LiHe⁴⁺ at a bond length of 0.4: a lower bound from the local energy, built term by term

An electron moves around two fixed nuclei on the z axis: A, of charge 3, at z = −0.2, and B, of charge 2, at z = 0.2. Its distances are a from A and b from B. E is the ground-state energy. In atomic units, without the constant Coulomb energy between A and B,
  H = −∇²/2 + V, with V = −3/a − 2/b.
A large variational calculation gives E ≈ −9.21907 (computed), and the continuum starts at 0. The task is to prove a lower bound without a basis set.

The configurations are |a − b| ≤ 0.4 ≤ a + b. Let c = (a² + b² − 0.16)/(2ab), the cosine of the angle between the directions to A and B. The lowest state is unique and has no nodes, so it is a function of a and b. With Δ = ∇²,
  |∇a|² = 1, |∇b|² = 1, ∇a·∇b = c, Δa = 2/a, Δb = 2/b.

The local energy of φ = exp(−S) is
  W = Hφ/φ = V + ΔS/2 − |∇S|²/2.
For any state ψ of this form, integration by parts gives ⟨ψ|H − W|ψ⟩ = ∫|∇ψ − ψ∇φ/φ|²/2 ≥ 0, so E ≥ inf W (Barta's inequality). Here S must be finite inside the region. It may have cusps, but no kink across a surface, which would add a delta function to W. W is concave in the coefficients of S, so optimizing them is a convex problem with one constraint for each configuration, and only a few constraints are active. Adding a multiple of f to S changes W at the rate Δf/2 − ∇S·∇f. It can raise the best bound by at most its coefficient times the sum of these rates, weighted by the active constraints' Lagrange multipliers. Limits are for ε → 0⁺. Where W diverges, the constraint is that its leading coefficient is not negative, and the rates are those of that coefficient. The rates use the printed coefficients. Multipliers and optimized values are only computed. The multipliers add up to 1, apart from those where W diverges, and negligible ones are left out. “Proved” means that W ≥ the bound, with its denominators cleared, was verified rigorously for all configurations by Bernstein subdivision. Proved bounds are rounded down, and the gaps and their percentages come from the bounds and E as printed.

Start with S = αa + βb, for which
  W = (α − 3)/a + (β − 2)/b − α²/2 − β²/2 − αβc.
With β = 2 and α = 3, E ≥ −12.5 is proved, which leaves a gap of 3.3 to the computed E.
At the optimum, the active constraints are:
  (1) a = 0.5, b = 0.9 (on the axis, on the side of A): W = −α²/2 − αβ − β²/2 + 2α + 10β/9 − 74/9, multiplier 1
  (2) a = 0.4 + ε, b = ε (at B): εW → β − 2, multiplier 3.9
  (3) a = ε, b = 0.4 + ε (at A): εW → α − 3, multiplier 3
Constraint (1) lies on a = b − 0.4, where
  W = (β − 2)/b − (α + β)²/2 + 5(α − 3)/(5b − 2).

Each new term comes from a scan of simple ones, with constants sized from the variational wave function. Every candidate in turn is added, with all the coefficients roughly optimized, and one is picked by how much of the gap it closes, with a penalty for a long Δf. The other candidates shown are sampled afterwards, favouring those that gain, but leaving out any that beat it or nearly tie. Pairs of the candidates shown are tried too, though some may be skipped. A pair is kept only if it looks clearly better than those tried that include the term picked and have no tiny coefficient. The search also tries dropping a term that it added earlier, or changing any constant in it. These tries are reported only when they are adopted.

Round 1. About 25 candidates are tried for a term γf, including these:
  f = ln(0.1 + a), Δf = 2/(a(0.1 + a)) − 1/(0.1 + a)².
  f = (a − b)², Δf = 12 − 4a/b − 4b/a − 4c.
  f = ln(a² + b²), Δf = 12/(a² + b²) − 4a²/(a² + b²)² − 4b²/(a² + b²)² − 8abc/(a² + b²)².
One more from the sample is left out, because its weighted sum of rates is unreliable.
With all the coefficients optimized again:
  f | rates at (1), (2), (3) | weighted sum | best γ | bound
  ln(0.1 + a) | −6.4, 0, 10 | 24 | no gain (meaning under about 1% of what is left to gain)
  (a − b)² | −0.71, −0.8, −0.8 | −6.2 | −0.76 | −9.5
  ln(a² + b²) | −11, 0, 0 | −11 | no gain
Keep (a − b)², so that S = αa + βb + γ(a − b)².
With γ = −0.76, β = 1.47 and α = 2.58, E ≥ −9.56 is proved, which leaves a gap of 0.34.
At the optimum, the active constraints are:
  (1) a = 0.258, b = 0.459 (on the side of A): multiplier 0.84
  (2) a = 0.56, b = 0.16 (on the axis, on the side of B): multiplier 0.16
Constraint (2) lies on a = 0.4 + b, where
  W = (5β − 4γ − 10)/(5b) − (α + β)²/2 + (5α + 4γ − 15)/(2 + 5b).

Round 2. About 25 candidates are tried for a term δf, including these:
  f = ln(2 + a² + b²), Δf = 4(154 + 25a² + 25b²)/(25(2 + a² + b²)²).
  f = a/(2 + b), Δf = 2/(a(2 + b)) − 2a/(b(2 + b)²) − 2c/(2 + b)² + 2a/(2 + b)³.
  f = a/(0.5 + b), Δf = 2/(a(0.5 + b)) − 2a/(b(0.5 + b)²) − 2c/(0.5 + b)² + 2a/(0.5 + b)³.
  f = ln(0.5 + a), Δf = 2/(a(0.5 + a)) − 1/(0.5 + a)².
  f = ln(0.5 + ab), Δf = 2a/(b(0.5 + ab)) + 2b/(a(0.5 + ab)) + 2c/(0.5 + ab) − a²/(0.5 + ab)² − b²/(0.5 + ab)² − 2abc/(0.5 + ab)².
With all the coefficients optimized again:
  f | rates at (1), (2) | weighted sum | best δ | bound
  ln(2 + a² + b²) | 0.65, −0.12 | 0.53 | 0.36 | −9.36
  a/(2 + b) | 0.12, −1.5 | −0.14 | −0.84 | −9.44
  a/(0.5 + b) | 0.30, −6.6 | −0.80 | −0.17 | −9.46
  ln(0.5 + a) | −0.32, −2.6 | −0.68 | −0.22 | −9.43
  ln(0.5 + ab) | 0.42, 2.4 | 0.74 | 0.23 | −9.39
Keep ln(2 + a² + b²), so that S = αa + βb + γ(a − b)² + δ ln(2 + a² + b²).
With δ = 0.36, γ = −0.83, β = 1.351 and α = 2.46, E ≥ −9.368 is proved, which leaves a gap of 0.15.

So far, S = 2.46a + 1.351b − 0.83(a − b)² + 0.36 ln(2 + a² + b²)
gives E ≥ −9.368. The gap is 4.5% of the first one, and 1.6% of the binding energy.

The search went further. Those steps are left out, as each gained little or was not proved, but they did lead to a better bound. The best one proved is E ≥ −9.344, which leaves a gap of 0.12, and comes from
  S = 2.533a + 1.37b − 0.834(a − b)² + 0.28 ln(2 + a² + b²) − 0.02 ln(0.1 + a).